Electron capture from Li²⁺ (n = 2) into S¹⁵⁺ (n = 8)

An electron in ℝ³ has H = −½Δ − 16/r_A − 3/r_B in atomic units, with A and B fixed R apart. In ξ = (r_A+r_B)/R and η = (r_B−r_A)/R, the level 8iσ of SLi¹⁸⁺ has axial angular momentum m = 0, one node in ξ and 6 nodes in η, and 9kσ has one more in η (the names are those of the united atom). How close do their energies E come for 10 ≤ R ≤ 15?

Bounds are rounded outwards (lower ones down, upper ones up). Percentages and the tables' bounds on the gap come from the printed numbers.

A's n = 8 parabolic state with n₁ = 1, n₂ = 6 has E ≈ −2 − 3/R − 45/(4R²) − 261/(8R³), and B's n = 2 state with n₂ = 0 has E ≈ −9/8 − 16/R + 16/R² − 32/(3R³). To order 1/R these uncertified curves meet at 13/(7/8) = 14.9, and with all their terms at 12.1. Their combinations have 6 + 0 = 6 or 7 nodes in η.

With E = −2p²/R², 2r_Ar_B(H−E) is the sum of X = −∂(ξ²−1)∂ + p²(ξ²−1) − 19Rξ on ξ > 1 and Y = −∂(1−η²)∂ + p²(1−η²) − 13Rη on |η| < 1. Both levels use X's second eigenvalue α, with Y's seventh or eighth β. Those never coincide, so 8iσ and 9kσ can't cross. As α + β grows with p and vanishes at a level, the level is above a trial energy exactly when α + β > 0 there. On Laguerre and Legendre series, X and Y are diagonal plus a sum of squares. Dropping the squares beyond a cut gives exact floors under α and β, and zeroing the coefficients beyond it gives ceilings.
At R = 12.155 and p = 13.168, 8iσ has α ≤ −175.90 and β ≤ 175.86, so α + β ≤ −0.04, and 9kσ has α ≥ −175.91 and β ≥ 175.96, so α + β ≥ 0.05. In Y, 173.4(1−η²) − 158.0η crests at η = −0.46 with the value 209.4, 33.5 above 8iσ's β ≈ 175.9, so the electron has to tunnel from B to A.

At 12.155, cuts at N Laguerre and L Legendre terms give:
N | L | 8iσ | 9kσ | apart by at least | time
3 | 17 | [−3.07, −2.33] | [−2.48, −2.24] | overlap | 20 ms
4 | 19 | [−2.424, −2.346] | [−2.350, −2.321] | overlap | 20 ms
4 | 21 | [−2.360, −2.347] | [−2.350, −2.343] | overlap | 20 ms
4 | 24 | [−2.3503, −2.3479] | [−2.3479, −2.3458] | overlap | 20 ms
5 | 24 | [−2.34825, −2.34815] | [−2.34617, −2.34607] | 0.00198 | 20 ms
6 | 27 | [−2.34818, −2.34817] | [−2.34609, −2.34608] | 0.00208 | 20 ms

From 10 to 15 the two trade places. The last column has each one's probability (uncertified) of being on B's side of the crest in Y's potential.
R | 8iσ | 9kσ | gap ≤ | on B
10 | [−2.60, −2.59] | [−2.47, −2.46] | 0.14 | 0.99, 0.02
12.1 | [−2.3527, −2.3526] | [−2.3491, −2.3490] | 0.0037 | 0.90, 0.10
12.13 | [−2.3501, −2.3500] | [−2.3476, −2.3475] | 0.0026 | 0.76, 0.24
12.155 | [−2.348173, −2.348172] | [−2.346089, −2.346088] | 0.00209 | 0.48, 0.52
12.18 | [−2.3467, −2.3466] | [−2.3443, −2.3442] | 0.0025 | 0.21, 0.79
12.23 | [−2.3445, −2.3444] | [−2.3399, −2.3398] | 0.0047 | 0.05, 0.95
15 | [−2.27, −2.26] | [−2.13, −2.12] | 0.15 | <0.01, >0.99

A table says nothing between its rows, but the product RE falls as R grows, by the virial theorem. So on a stretch [x, y] the gap is at least (y × 9kσ's floor at y − x × 8iσ's ceiling at x)/y. For instance,
on [14.17, 15], (14.17×2.28 − 15×2.13)/15 ≥ 0.0238;
on [13.59, 14.17], (13.59×2.298 − 14.17×2.183)/14.17 ≥ 0.0209;
on [13.19, 13.59], (13.19×2.31 − 13.59×2.226)/13.59 ≥ 0.0160;
on [12.1579, 12.1629], (12.1579×2.34797 − 12.1629×2.34554)/12.1629 ≥ 0.00146;
on [12.153, 12.1579], (12.153×2.3483 − 12.1579×2.3459)/12.1579 ≥ 0.00145;
on [12.148, 12.153], (12.148×2.34866 − 12.153×2.34623)/12.153 ≥ 0.00146;
on [10.11, 10.7], (10.11×2.577 − 10.7×2.418)/10.7 ≥ 0.0169;
on [10, 10.11], (10×2.59 − 10.11×2.46)/10.11 ≥ 0.101.
40 stretches prove a gap of at least 0.00130, 65 stretches (1.7 s) prove 0.00190, and 125 stretches (3.0 s) prove 0.00205. So the least gap is in [0.00205, 0.00209], which fixes it to 2.0%; its top end is 0.19% of Li²⁺'s n = 2 binding energy.

The slopes of the two series differ by 13/R² − 54.5/R³ − 65.9/R⁴ = 0.0544 at R = 12.2. With that, Landau–Zener theory (no bound) gives even odds of capture in one passage at the radial speed π(0.00209)²/(2 ln 2 × 0.0544) = 0.00018.